Which of P, Q, G, T1 and T2 are needed: one C=C bond and one C–C σ bond of the molecule C=CCF with its C1–C2 bond stretched to 2.30 Å

The molecule C₃H₅F (SMILES C=CCF, with its heavy atoms numbered from the left), with its C1–C2 bond stretched from 1.32 to 2.30 Å. Bond lengths in Å: C2–C3 1.49. We keep 6 electrons in 6 localized RHF/cc-pVDZ orbitals, and freeze the other 26. Filled in the mean field: 1 = σ(C2–C3), 2 = σ(C1–C2), 3 = π(C1–C2). Empty: 4 = π*(C1–C2), 5 = σ*(C1–C2), 6 = σ*(C2–C3).

H = Σ h_pq E_pq + ½ Σ (pq|rs)(E_pq E_rs − δ_qr E_ps), where E_pq = a_p†a_q + b_p†b_q, and a and b annihilate up and down electrons. Our bounds are for this finite model, defined by these rounded integrals, with h_pq = h_qp, (pq|rs) = (qp|rs) = (rs|pq) and all others zero. Repulsion integrals under 15 were replaced by their mean field. All energies are in millihartree.
h11 = −2790, h22 = −2441, h33 = −1891, h44 = −2124, h55 = −2005, h66 = −1777, h12 = −133, h13 = 32, h15 = −28, h16 = −235, h23 = 92, h24 = 52, h25 = 167, h26 = −63, h34 = 222, h35 = −42, h45 = −116, h46 = 44, h56 = 46
(11|11) = 727, (11|22) = 371, (11|33) = 259, (11|44) = 419, (11|55) = 303, (11|66) = 644, (22|22) = 524, (22|33) = 367, (22|44) = 426, (22|55) = 453, (22|66) = 374, (33|33) = 410, (33|44) = 349, (33|55) = 411, (33|66) = 255, (44|44) = 466, (44|55) = 396, (44|66) = 411, (55|55) = 532, (55|66) = 303, (66|66) = 626
(12|12) = 16, (14|14) = 26, (16|16) = 152, (23|23) = 53, (24|24) = 35, (25|25) = 115, (26|26) = 20, (34|34) = 105, (35|35) = 22, (45|45) = 51, (46|46) = 24
(11|12) = 15, (11|15) = 28, (11|23) = −50, (11|25) = −96, (11|26) = 39, (11|34) = −108, (11|45) = 64, (22|12) = 18, (22|16) = 79, (22|23) = −27, (22|25) = −56, (22|34) = −42, (22|35) = 36, (22|45) = 22, (33|16) = 38, (33|23) = 34, (33|25) = 41, (33|34) = 60, (33|35) = 17, (33|45) = −25, (44|16) = 89, (44|23) = −27, (44|25) = −61, (44|34) = −62, (44|45) = 39, (55|15) = −20, (55|16) = 59, (55|23) = 22, (55|24) = −21, (55|25) = 45, (55|34) = 44, (55|35) = 21, (55|45) = −28, (66|15) = 23, (66|23) = −49, (66|25) = −99, (66|26) = 30, (66|34) = −103, (66|45) = 62
(12|16) = 15, (14|24) = 16, (14|46) = 23, (16|25) = −35, (16|34) = −30, (16|45) = 20, (23|24) = −17, (23|25) = 47, (23|34) = 52, (25|34) = 78, (25|45) = −55, (34|45) = −48

We want the energy E of the lowest singlet to within 2. In which order should the standard conditions be added, and which make others redundant? The variational 2-RDM (two-electron reduced density matrix) lower bound, or bootstrap, is a semidefinite program. Its unknowns are the one- and two-body moments (expectation values), and it minimizes ⟨H⟩ under conditions that the true state meets. The moments that it finds, the minimizer, need not be those of any state. They can be taken real, and averaged over spin rotations. They obey the sum rules ⟨N⟩ = 6, ⟨E_pq N⟩ = 6⟨E_pq⟩ and ⟨S²⟩ = 0, with ⟨b_p†a_q S₊⟩ = 0 since S₊ = Σ a_p†b_p annihilates a singlet. The usual conditions are ⟨O†O⟩ ≥ 0 for every O that removes two electrons (the P condition), adds two (Q) or moves one (G), and each splits into a singlet and a triplet block by the spin of O. We start with Q alone. We leave aside doublet T2, which is by far the largest block. At each step we try several further conditions, and keep the cheapest that meets the target, or else the cheapest that gains at least three quarters as much as the best.

For orbital 1, say, α1 = a1†a1, β1 = b1†b1, α1′ = 1 − α1, n1 = E11, m1 = 2 − n1, S1 is its spin, and z1, s1 and d1 project on zero, single and double occupation. A configuration lists the number of electrons in each orbital. The upper bound comes from a trial state, here the lowest singlet eigenvector, at −8860.773. Its main configurations, with their weights rounded down, are 222000 60.1%, 220200 9.2%, 211110 6.7%, 221100 6.4%, 221010 6.2%, 212100 2.2%. Numbers are computed in floating point unless they are called proved. Proved bounds are rounded outwards. Unproved energies and gains can be off by 1 in their last digit, as we round them so that they add up. Working uses the printed numbers, an expectation value given without working uses the unrounded moments, and a 0 may be a small number rounded.

Step 1. Q alone gives −11036.302, which leaves a gap of 2175.529. We show a few of the moments, rounded, in units of 10⁻³. We mostly pick ones that differ a lot from the trial state's, or that a test below depends on.
moment | meaning | trial state | minimizer
d5 | σ*(C1–C2) doubly occupied | 30 | −1519
d6 | σ*(C2–C3) doubly occupied | 6 | −1930
n4 | electrons in π*(C1–C2) | 397 | 1839
n5n6 | electrons in σ*(C1–C2) times electrons in σ*(C2–C3) | 5 | 5537
S5·S6 | spin correlation of σ*(C1–C2) and σ*(C2–C3) | 0 | −1865
E52 | an electron from σ(C1–C2) to σ*(C1–C2) | 244 | −857
E54 | an electron from π*(C1–C2) to σ*(C1–C2) | 7 | 597
Against the trial state, the minimizer changes the terms of H that move no electrons by −1708.68. Among the others, it saves most on moving an electron from σ(C1–C2) to σ*(C1–C2) (−339.51), then an electron from π*(C1–C2) to σ*(C1–C2) (−201.92).

To find the numbered tests, we scan thousands of simple inequalities at the minimizer, and pick a few that it breaks, favouring short ones with a large estimated gain.

(1) This tests the spins and occupations of σ*(C1–C2) and σ*(C2–C3) with the G operators u = a5†a6 and v = b5†b6.
⟨u†u⟩ = ⟨α5′α6⟩ = ⟨½ n6 − ¼ n5n6 − ⅓ S5·S6⟩ = ½(−931) − ¼(5537) − ⅓(−1865) ≈ −1228, which is already impossible
⟨v†v⟩ = ⟨β5′β6⟩ = ⟨½ n6 − ¼ n5n6 − ⅓ S5·S6⟩ = ½(−931) − ¼(5537) − ⅓(−1865) ≈ −1228, which is already impossible
⟨u†v⟩ = ⟨a5†b6†b5a6⟩ = ⟨−⅔ S5·S6⟩ = −⅔(−1865) ≈ 1243
For O = u − v, ⟨O†O⟩ = −1228 + (−1228) − 2(1243) = −4942, which is impossible. The trial state gives 14.9.

(2) This tests a diagonal element of P on σ*(C2–C3), with u = a6b6.
⟨u†u⟩ = ⟨α6β6⟩ = ⟨d6⟩ = −1930, which is impossible. The trial state gives 6.2.

Erdahl's T1 condition is ⟨O†O + OO†⟩ ≥ 0 for any sum O of products of three annihilators. The three-body terms cancel. T2 is like T1, but for products of a creator followed by two annihilators. Doublet or quartet limits O to that spin.
A condition's cost is its number of Lagrange multipliers: one for an equation or inequality, and r(r + 1)/2 for each spin block with r rows, which makes 2034 for P, Q and G. Its least eigenvalue is that of its matrix at the current minimizer, in the moments' units, with a row for each distinct product of operators. Its gain is the rise in the bound when we add it and solve again.
condition | cost | least eigenvalue | gain
singlet P | 231 | −1986 | 1521.500
triplet P | 120 | −500 | 1261.692
singlet G | 666 | −5971 | 2149.320
triplet G | 666 | −2986 | 1666.654
doublet T1 | 2485 | −1993 | 1935.791
quartet T1 | 210 | −500 | 1250.509
quartet T2 | 4095 | −2986 | 1875.508
We keep singlet G, and the gap falls to 26.209.

Step 2.
moment | meaning | trial state | minimizer
d5 | σ*(C1–C2) doubly occupied | 30 | 3
z1 | σ(C2–C3) empty | 6 | 19
S1·S6 | spin correlation of σ(C2–C3) and σ*(C2–C3) | −1 | −8
S4·S5 | spin correlation of π*(C1–C2) and σ*(C1–C2) | −18 | −41
E61² | a pair from σ(C2–C3) to σ*(C2–C3) | −154 | −264
With K = n4 + n5 + n6 electrons excited, ⟨K(K − 1)⟩/⟨K⟩ would be 1 for double excitations alone. It is 0.87 in the trial state and 1.09 in the minimizer, whose excitations come in larger bunches.

(3) An odd number of electrons in σ(C1–C2) leaves a net spin. With Y = m2 − 1 and T = 2 S1 − S2 + 2 S6, Y + 2Tz is odd, so its square is at least 1, and averaging over rotations gives 3Y² + 4T² ≥ 3.
⟨Y²⟩ = ⟨1 − m2 + 2 z2⟩ = 1000 − 201 + 2(47) = 893
⟨T²⟩ = ⟨3 s1 + ¾ s2 + 3 s6 − 4 S1·S2 + 8 S1·S6 − 4 S2·S6⟩ = 3(1) + ¾(107) + 3(4) − 4(3) + 8(−8) − 4(8) = −12.75
⟨3Y² + 4T² − 3⟩ = 3(893) + 4(−12.75) − 3000 = −372, which is impossible. The trial state gives 170.

(4) This tests the amplitude for moving an electron from σ(C2–C3) to σ*(C2–C3) with the T2 operators u = b1†a1a6 and v = b4†a1a4, writing (u,v) for ⟨u†v + vu†⟩.
(u,u) = ⟨α1β1′α6 + α1′β1α6′⟩ = ⟨½ m1 − z1 + ⅔ S1·S6⟩ = ½(39) − 19 + ⅔(−8) ≈ −4.8, which is already impossible
(v,v) = ⟨α1α4β4′ + α1′α4′β4⟩ = ⟨½ n4 − d4 + ⅔ S1·S4⟩ = ½(418) − 118 + ⅔(2) ≈ 92
(u,v) = ⟨−a6†b4†b1a4⟩ = ⟨−⅙ E61n4 − ⅓ E41E64⟩ = −⅙(−18) − ⅓(−67) ≈ 25.3
For O = 6u − v, (O,O) = 36(−4.8) + 92 − 12(25.3) ≈ −384, which is impossible. The trial state gives 211.

condition | cost | least eigenvalue | gain
singlet P | 231 | −83 | 6.885
triplet P | 120 | −6.1 | 2.936
triplet G | 666 | −47 | 10.065
doublet T1 | 2485 | −89 | 18.556
quartet T1 | 210 | −5.5 | 2.842
quartet T2 | 4095 | −83 | 19.718
The last addition has cut the gain of triplet P from 1261.692 to 2.936. We keep doublet T1, and the gap falls to 7.653.

Step 3. The unit is now 10⁻⁴.
moment | meaning | trial state | minimizer
d6 | σ*(C2–C3) doubly occupied | 62 | 9
m1n4 | holes in σ(C2–C3) times electrons in π*(C1–C2) | 150 | 364
S1·S6 | spin correlation of σ(C2–C3) and σ*(C2–C3) | −9 | −50
E61² | a pair from σ(C2–C3) to σ*(C2–C3) | −1538 | −1813
E52E43 | electrons from σ(C1–C2) to σ*(C1–C2) and from π(C1–C2) to π*(C1–C2) | −3663 | −4108

(5) This tests the amplitude for moving an electron from π(C1–C2) to π*(C1–C2) with the T1 operators u = a1a3a6, v = a1a4a6 and w = a1a2a6.
(u,u) = ⟨α1α3α6 + α1′α3′α6′⟩ = ⟨½ n6 + ¼ m1m3 − ¼ m1n6 − ¼ m3n6 + ⅓ S1·S3 + ⅓ S1·S6 + ⅓ S3·S6⟩ = 4
(v,v) = ⟨α1α4α6 + α1′α4′α6′⟩ = ⟨½ m1 − ¼ m1n4 − ¼ m1n6 + ¼ n4n6 + ⅓ S1·S4 + ⅓ S1·S6 + ⅓ S4·S6⟩ = 25
(w,w) = ⟨α1α2α6 + α1′α2′α6′⟩ = ⟨½ n6 + ¼ m1m2 − ¼ m1n6 − ¼ m2n6 + ⅓ S1·S2 + ⅓ S1·S6 + ⅓ S2·S6⟩ = 29
(u,v) = ⟨−a4†a3α1′ + a4†a3α6⟩ = ⟨−⅙ E43m1 + ⅙ E43n6 − ⅙ E41E13 − ⅙ E63E46⟩ = 17
(u,w) = ⟨−a3†a2α1′ + a3†a2α6⟩ = ⟨−⅙ E32m1 + ⅙ E32n6 − ⅙ E31E12 − ⅙ E62E36⟩ = 7
(v,w) = ⟨−a4†a2α1′ + a4†a2α6⟩ = ⟨−⅙ E42m1 + ⅙ E42n6 − ⅙ E41E12 − ⅙ E62E46⟩ = −6
For O = 3u − 2v − w, (O,O) = 9(4) + 4(25) + 29 − 12(17) − 6(7) + 4(−6) = −105, which is impossible. The trial state gives 117.

(6) This tests the amplitude for moving a pair from σ(C2–C3) to σ*(C2–C3) with the P operators u = a6b6 and v = a1b1.
⟨u†u⟩ = ⟨α6β6⟩ = ⟨d6⟩ = 9
⟨v†v⟩ = ⟨α1β1⟩ = ⟨1 − m1 + z1⟩ = 10000 − 316 + 93 = 9777
⟨u†v⟩ = ⟨a6†b6†b1a1⟩ = ⟨½ E61²⟩ = ½(−1813) = −906.5
For O = 12u + v, ⟨O†O⟩ = 144(9) + 9777 + 24(−906.5) = −10683, which is impossible. The trial state gives 304.

condition | cost | least eigenvalue | gain
singlet P | 231 | −95 | 2.430
triplet P | 120 | −20 | 0.781
triplet G | 666 | −63 | 2.453
quartet T1 | 210 | −19 | 0.354
quartet T2 | 4095 | −39 | 1.591
We keep singlet P, and the gap falls to 5.223.

Step 4.
moment | meaning | trial state | minimizer
n5 | electrons in σ*(C1–C2) | 2330 | 2480
m1n4 | holes in σ(C2–C3) times electrons in π*(C1–C2) | 150 | 190
S2·S5 | spin correlation of σ(C1–C2) and σ*(C1–C2) | −698 | −772
E41E64 | electrons from σ(C2–C3) to π*(C1–C2) and from π*(C1–C2) to σ*(C2–C3) | −21 | −175
E52E43 | electrons from σ(C1–C2) to σ*(C1–C2) and from π(C1–C2) to π*(C1–C2) | −3663 | −4117
Against the trial state, the minimizer changes the terms of H that move no electrons by +9.62. Among the others, it saves most on moving two electrons from σ(C1–C2) and π(C1–C2) to π*(C1–C2) and σ*(C1–C2) (−7.08), then an electron from σ(C1–C2) to σ*(C1–C2) (−3.41), then an electron from σ(C1–C2) to π*(C1–C2) (−2.51).

(7) This tests the amplitude for moving a pair from σ(C2–C3) to σ*(C2–C3) with the G operators u = b1†a6, v = b4†a4 and w = b6†a1.
⟨u†u⟩ = ⟨β1′α6⟩ = ⟨¼ m1n6 + ⅓ S1·S6⟩ = ¼(285) + ⅓(−13) ≈ 67
⟨v†v⟩ = ⟨α4β4′⟩ = ⟨½ n4 − d4⟩ = ½(3960) − 1116 = 864
⟨w†w⟩ = ⟨α1β6′⟩ = ⟨1 − ½ m1 − ½ n6 + ¼ m1n6 + ⅓ S1·S6⟩ = 10000 − ½(257) − ½(193) + ¼(285) + ⅓(−13) ≈ 9842
⟨u†v⟩ = ⟨−a6†b4†b1a4⟩ = ⟨−⅙ E61n4 − ⅓ E41E64⟩ = −⅙(−113) − ⅓(−175) ≈ 77
⟨u†w⟩ = ⟨−a6†b6†b1a1⟩ = ⟨−½ E61²⟩ = −½(−1601) = 800.5
⟨v†w⟩ = ⟨−a4†b6†b4a1⟩ = ⟨−⅙ E61n4 − ⅓ E41E64⟩ = −⅙(−113) − ⅓(−175) ≈ 77
For O = 13u − v − w, ⟨O†O⟩ = 169(67) + 864 + 9842 − 26(77) − 26(800.5) + 2(77) = −632, which is impossible. The trial state gives 632.

(8) This tests the amplitude for moving an electron from σ(C2–C3) to σ(C1–C2) with the T1 operators u = a1a4a6, v = a1a3a6 and w = a2a4a6.
(u,u) = ⟨α1α4α6 + α1′α4′α6′⟩ = ⟨½ m1 − ¼ m1n4 − ¼ m1n6 + ¼ n4n6 + ⅓ S1·S4 + ⅓ S1·S6 + ⅓ S4·S6⟩ = 18
(v,v) = ⟨α1α3α6 + α1′α3′α6′⟩ = ⟨½ n6 + ¼ m1m3 − ¼ m1n6 − ¼ m3n6 + ⅓ S1·S3 + ⅓ S1·S6 + ⅓ S3·S6⟩ = 3
(w,w) = ⟨α2α4α6 + α2′α4′α6′⟩ = ⟨½ m2 − ¼ m2n4 − ¼ m2n6 + ¼ n4n6 + ⅓ S2·S4 + ⅓ S2·S6 + ⅓ S4·S6⟩ = 611
(u,v) = ⟨−a4†a3α1′ + a4†a3α6⟩ = ⟨−⅙ E43m1 + ⅙ E43n6 − ⅙ E41E13 − ⅙ E63E46⟩ = 11
(u,w) = ⟨−a2†a1 + a2†a1α4 + a2†a1α6⟩ = ⟨−½ E21 + ⅙ E21n4 + ⅙ E21n6 − ⅙ E41E24 − ⅙ E61E26⟩ = −108
(v,w) = ⟨a2†a4†a3a1⟩ = ⟨⅙ E21E43 − ⅙ E41E23⟩ = −20
For O = 7u − 6v + w, (O,O) = 49(18) + 36(3) + 611 − 84(11) + 14(−108) − 12(−20) = −595, which is impossible. The trial state gives 328.

condition | cost | least eigenvalue | gain
triplet P | 120 | 1.7 | 0.000
triplet G | 666 | −16 | 0.413
quartet T1 | 210 | −14 | 0.342
quartet T2 | 4095 | −26 | 0.940
We keep quartet T2, and the gap falls to 4.283.

In one more step we solve with 3 conditions, but the one that we would keep narrows the gap by only 1%. We stop without it.

The bound falls short of the target.

T2′ extends T2 by letting each of its two squares add its own single annihilators, on any of the same orbitals, to O.
We are left with singlet Q, triplet Q, singlet G, doublet T1, singlet P and quartet T2, which cost 7828 and leave 4.283. For comparison, P, Q and G leave 13.076, and all nine blocks leave 4.183. Adding all of T2′ to those, at a cost of 30201, would leave 1.232.

For the conditions that we kept, the Lagrange multipliers write H as a constant plus terms with nonnegative expectation values (a sum-of-squares certificate, too long to print). Rounding them and the trial state, checking in exact arithmetic and rounding the result outwards proves −8865.057 ≤ E ≤ −8860.773.
Evaluating the certificate in the trial state shows where the remaining gap is, rounded so as to add up: 0.921 in singlet Q, 1.624 in singlet G, 0.394 in doublet T1, 0.636 in singlet P and 0.708 in quartet T2. The other condition has under 0.001.